Keeping one direction of a positive remainder for a linear potential in five dimensions

(a) A particle in five dimensions has H = −∇² + V with V = 9r (ħ²/2m = 1). E₀ is its lowest energy with angular momentum ℓ = 2. Compare V with a solvable potential, then improve that bound by the Cauchy–Schwarz inequality.
(b) As in (a), with ℓ = 3.

Bounds are rounded outwards (lower ones down, upper ones up). Percentages come from the rounded numbers as printed.

(a) Writing ψ = r²Yf(r), with Y a spherical harmonic, makes f a radial function in 9 dimensions, with ∇²f = f″ + 8f′/r and weight r⁸.

With the Coulomb potential V₀ = −24/r, H₀ has levels eₙ = −144/(n + 4)². It has φ = e^(−3r) at energy e₀ = −9 and a gap Δ = 81/25 above it. The remainder P = V − V₀ − 88/3 is nonnegative,
  r(V − V₀ − 88/3) = 9r² − 88r/3 + 24 = 9(r − 44/27)² + 8/81 ≥ 0
and dropping it gives E₀ ≥ −9 + 88/3 = 61/3.

Keep instead P ≥ |Pφ⟩⟨Pφ|/⟨P⟩ and H₀ ≥ e₀ + Δ(1 − |φ⟩⟨φ|). Their sum exceeds e₀ by at least the lower eigenvalue δ of a 2 × 2 matrix on the span of φ and Pφ, with trace Δ + ⟨P²⟩/⟨P⟩ and determinant Δ⟨P⟩. Averaging over the normalized φ², ⟨rⁿ⁺¹⟩/⟨rⁿ⟩ = (n + 9)/6, so ⟨1/r²⟩ = 9/14, ⟨1/r⟩ = 3/4, ⟨r⟩ = 3/2 and ⟨r²⟩ = 5/2. Then
  ⟨P⟩ = ⟨9r − 88/3 + 24/r⟩ = 27/2 − 88/3 + 18 = 13/6
  ⟨P²⟩ = ⟨81r² − 528r + 11632/9 − 1408/r + 576/r²⟩ = 405/2 − 792 + 11632/9 − 1056 + 2592/7 = 2171/126
  trace = 81/25 + (2171/126)/(13/6) = 5876/525 and determinant = 351/50
so E₀ ≥ 61/3 + δ = 61/3 + 2938/525 − √((2938/525)² − 351/50) > 21.000. From above, φ itself gives E₀ ≤ 61/3 + 13/6 = 45/2 = 22.5.

Take f = (1 + r/2)φ with φ = r³ e^(−5r), so that f′/φ = −5r/2 − 3 + 3/r. Averaging over the normalized φ², ⟨rⁿ⁺¹⟩/⟨rⁿ⟩ = (n + 15)/10, so ⟨1/r²⟩ = 50/91, ⟨1/r⟩ = 5/7, ⟨r⟩ = 3/2, ⟨r²⟩ = 12/5 and ⟨r³⟩ = 102/25. Then
  norm = ⟨r²/4 + r + 1⟩ = 3/5 + 3/2 + 1 = 31/10
  kinetic = ⟨25r²/4 + 15r − 6 − 18/r + 9/r²⟩ = 15 + 45/2 − 6 − 90/7 + 450/91 = 4293/182
  potential = ⟨9r³/4 + 9r² + 9r⟩ = 459/50 + 108/5 + 27/2 = 1107/25
and E₀ ≤ (4293/182 + 1107/25)/(31/10) < 21.893.

So 21.000 ≤ E₀ ≤ 21.893, a gap of 4.1% of the height above the bottom of the well. Numerically (uncertified) E₀ ≈ 21.8541. On the same scale the lower bounds 20.333 and 21.000 miss it by 7.0% and 3.9%, and the upper bounds 22.500 and 21.893 by 3.0% and 0.18%. The projection recovers 44% of what dropping P lost.

(b) Writing ψ = r³Yf(r), with Y a spherical harmonic, makes f a radial function in 11 dimensions, with ∇²f = f″ + 10f′/r and weight r¹⁰.

With the Coulomb potential V₀ = −30/r, H₀ has levels eₙ = −225/(n + 5)². It has φ = e^(−3r) at energy e₀ = −9 and a gap Δ = 11/4 above it. The remainder P = V − V₀ − 164/5 is nonnegative,
  r(V − V₀ − 164/5) = 9r² − 164r/5 + 30 = 9(r − 82/45)² + 26/225 ≥ 0
and dropping it gives E₀ ≥ −9 + 164/5 = 119/5.

Averaging over the normalized φ², ⟨rⁿ⁺¹⟩/⟨rⁿ⟩ = (n + 11)/6, so ⟨1/r²⟩ = 2/5, ⟨1/r⟩ = 3/5, ⟨r⟩ = 11/6 and ⟨r²⟩ = 11/3. Then
  ⟨P⟩ = ⟨9r − 164/5 + 30/r⟩ = 33/2 − 164/5 + 18 = 17/10
  ⟨P²⟩ = ⟨81r² − 2952r/5 + 40396/25 − 1968/r + 900/r²⟩ = 297 − 5412/5 + 40396/25 − 5904/5 + 360 = 241/25
  trace = 11/4 + (241/25)/(17/10) = 2863/340 and determinant = 187/40
so E₀ ≥ 119/5 + δ = 119/5 + 2863/680 − √((2863/680)² − 187/40) > 24.397. From above, φ itself gives E₀ ≤ 119/5 + 17/10 = 51/2 = 25.5.

Take f = (1 + r/4)φ with φ = r^(5/2) e^(−9r/2), so that f′/φ = −9r/8 − 29/8 + 5/(2r). Averaging over the normalized φ², ⟨rⁿ⁺¹⟩/⟨rⁿ⟩ = (n + 16)/9, so ⟨1/r²⟩ = 27/70, ⟨1/r⟩ = 3/5, ⟨r⟩ = 16/9, ⟨r²⟩ = 272/81 and ⟨r³⟩ = 544/81. Then
  norm = ⟨r²/16 + r/2 + 1⟩ = 17/81 + 8/9 + 1 = 170/81
  kinetic = ⟨81r²/64 + 261r/32 + 481/64 − 145/(8r) + 25/(4r²)⟩ = 17/4 + 29/2 + 481/64 − 87/8 + 135/56 = 7975/448
  potential = ⟨9r³/16 + 9r²/2 + 9r⟩ = 34/9 + 136/9 + 16 = 314/9
and E₀ ≤ (7975/448 + 314/9)/(170/81) < 25.106.

So 24.397 ≤ E₀ ≤ 25.106, a gap of 2.8% of the height above the bottom of the well. Numerically (uncertified) E₀ ≈ 25.0710. On the same scale the lower bounds 23.800 and 24.397 miss it by 5.1% and 2.7%, and the upper bounds 25.500 and 25.106 by 1.7% and 0.14%. The projection recovers 47% of what dropping P lost.